Concavity in a coupling for the quantum dimer model on an open ladder of four rungs

The bonds ⟨ij⟩ are 1–2, 1–3, 2–4, 3–4, 3–5, 4–6, 5–6, 5–7, 6–8, 7–8. The states are the coverings of all sites by disjoint bonds. Each way of re-pairing two dimers has amplitude −t, and adds v to the energy of the covering that allows it. Bound the lowest eigenvalue E(v) over the whole range given, and at its midpoint the ground-state mean O of dH/dv, which is the number of possible re-pairings.
  (a) t = 2; 3 ≤ v ≤ 7
  (b) t = 3; −5 ≤ v ≤ 1
  (c) t = 1; −4 ≤ v ≤ −2
  (d) t = 3; −3 ≤ v ≤ 1

Bounds are rounded outwards (lower ones down, upper ones up). Percentages come from the rounded numbers as printed.

(a) No off-diagonal element is positive, so by Perron–Frobenius some ground state is nonnegative and has every symmetry. Up to the site permutations (1 2)(3 4)(5 6)(7 8) and (1 7)(2 8)(3 5)(4 6), the amplitudes (with their weights) are ψ₁ on [1–2 3–4 5–6 7–8] (1), ψ₂ on [1–2 3–4 5–7 6–8] (2), ψ₃ on [1–2 3–5 4–6 7–8] (1), ψ₄ on [1–3 2–4 5–7 6–8] (1). The weight w counts the configurations that share an amplitude. H is symmetric for the squared norm Σ wψ², and ⟨H⟩ = Σ wψ(Hψ)/Σ wψ². On the amplitudes, H acts as
  (Hψ)₁ = 3vψ₁ − 4ψ₂ − 2ψ₃
  (Hψ)₂ = −2ψ₁ + 2vψ₂ − 2ψ₄
  (Hψ)₃ = −2ψ₁ + vψ₃
  (Hψ)₄ = −4ψ₂ + 2vψ₄

For any positive ψ, the lowest level is a weighted average of the entry-by-entry ratios Hψ/ψ, as the overlap of ψ with that nonnegative ground state shows. So the least ratio is a lower bound (Barta). Barta's bound at the two ends:
  at v = 3, ψ = (32, 29, 56, 28) gives Hψ = (60, 54, 104, 52) and E ≥ 13/7 ≥ 1.85
  at v = 7, ψ = (8, 3, 51, 2) gives Hψ = (54, 22, 341, 16) and E ≥ 341/51 ≥ 6.68
A minimum of linear functions is concave, so in between E lies above the chord through these bounds: E ≥ −1.7725 + 1.2075v.

The trial state (2, 1, 9, 1) gives
  E ≤ [−44 − 12 − 36 − 4 + (12 + 4 + 81 + 2)v]/(4 + 2 + 81 + 1) = (−96 + 99v)/88,
so 4.265 ≤ E(5) ≤ 4.54. The midpoint's ground state is a trial state at both ends, so E(midpoint ± s) ≤ E(midpoint) ± sO. Thus (6.68 − 4.54)/2 ≤ O ≤ (4.54 − 1.85)/2, or 1.070 ≤ O ≤ 1.345. Numerically (uncertified) E(5) ≈ 4.528 and O ≈ 1.134, so the range is 24% of |O|.

(b) Now
  (Hψ)₁ = 3vψ₁ − 6ψ₂ − 3ψ₃
  (Hψ)₂ = −3ψ₁ + 2vψ₂ − 3ψ₄
  (Hψ)₃ = −3ψ₁ + vψ₃
  (Hψ)₄ = −6ψ₂ + 2vψ₄

Barta's bound at the two ends:
  at v = −5, ψ = (36, 17, 8, 12) gives Hψ = (−666, −314, −148, −222) and E ≥ −37/2 = −18.5
  at v = 1, ψ = (33, 30, 19, 29) gives Hψ = (−138, −126, −80, −122) and E ≥ −80/19 ≥ −4.22
The chord gives E ≥ −6.6 + 2.38v.

The trial state (9, 6, 3, 5) gives
  E ≤ [−405 − 504 − 81 − 180 + (243 + 144 + 9 + 50)v]/(81 + 72 + 9 + 25) = (−1170 + 446v)/187,
so −11.360 ≤ E(−2) ≤ −11.02. The ends then give (−4.22 + 11.02)/3 ≤ O ≤ (−11.02 + 18.5)/3, or 2.266 ≤ O ≤ 2.494. Numerically E(−2) ≈ −11.027 and O ≈ 2.380, so the range is 9.6% of |O|.

(c) Now
  (Hψ)₁ = 3vψ₁ − 2ψ₂ − ψ₃
  (Hψ)₂ = −ψ₁ + 2vψ₂ − ψ₄
  (Hψ)₃ = −ψ₁ + vψ₃
  (Hψ)₄ = −2ψ₂ + 2vψ₄

Barta's bound at the two ends:
  at v = −4, ψ = (41, 10, 5, 5) gives Hψ = (−517, −126, −61, −60) and E ≥ −517/41 ≥ −12.61
  at v = −2, ψ = (50, 21, 10, 14) gives Hψ = (−352, −148, −70, −98) and E ≥ −148/21 ≥ −7.05
The chord gives E ≥ −1.49 + 2.78v.

The trial state (13, 4, 2, 2) gives
  E ≤ [−130 − 120 − 26 − 16 + (507 + 64 + 4 + 8)v]/(169 + 32 + 4 + 4) = (−292 + 583v)/209,
so −9.830 ≤ E(−3) ≤ −9.76. The ends then give (−7.05 + 9.76) ≤ O ≤ (−9.76 + 12.61), or 2.710 ≤ O ≤ 2.850. Numerically E(−3) ≈ −9.766 and O ≈ 2.789, so the range is 5.0% of |O|.

(d) Now
  (Hψ)₁ = 3vψ₁ − 6ψ₂ − 3ψ₃
  (Hψ)₂ = −3ψ₁ + 2vψ₂ − 3ψ₄
  (Hψ)₃ = −3ψ₁ + vψ₃
  (Hψ)₄ = −6ψ₂ + 2vψ₄

Barta's bound at the two ends:
  at v = −3, ψ = (52, 31, 15, 25) gives Hψ = (−699, −417, −201, −336) and E ≥ −417/31 ≥ −13.46
  at v = 1, ψ = (33, 30, 19, 29) gives Hψ = (−138, −126, −80, −122) and E ≥ −80/19 ≥ −4.22
The chord gives E ≥ −6.53 + 2.31v.

The trial state (13, 10, 5, 9) gives
  E ≤ [−975 − 1320 − 195 − 540 + (507 + 400 + 25 + 162)v]/(169 + 200 + 25 + 81) = (−3030 + 1094v)/475,
so −8.840 ≤ E(−1) ≤ −8.68. The ends then give (−4.22 + 8.68)/2 ≤ O ≤ (−8.68 + 13.46)/2, or 2.230 ≤ O ≤ 2.390. Numerically E(−1) ≈ −8.683 and O ≈ 2.309, so the range is 6.9% of |O|.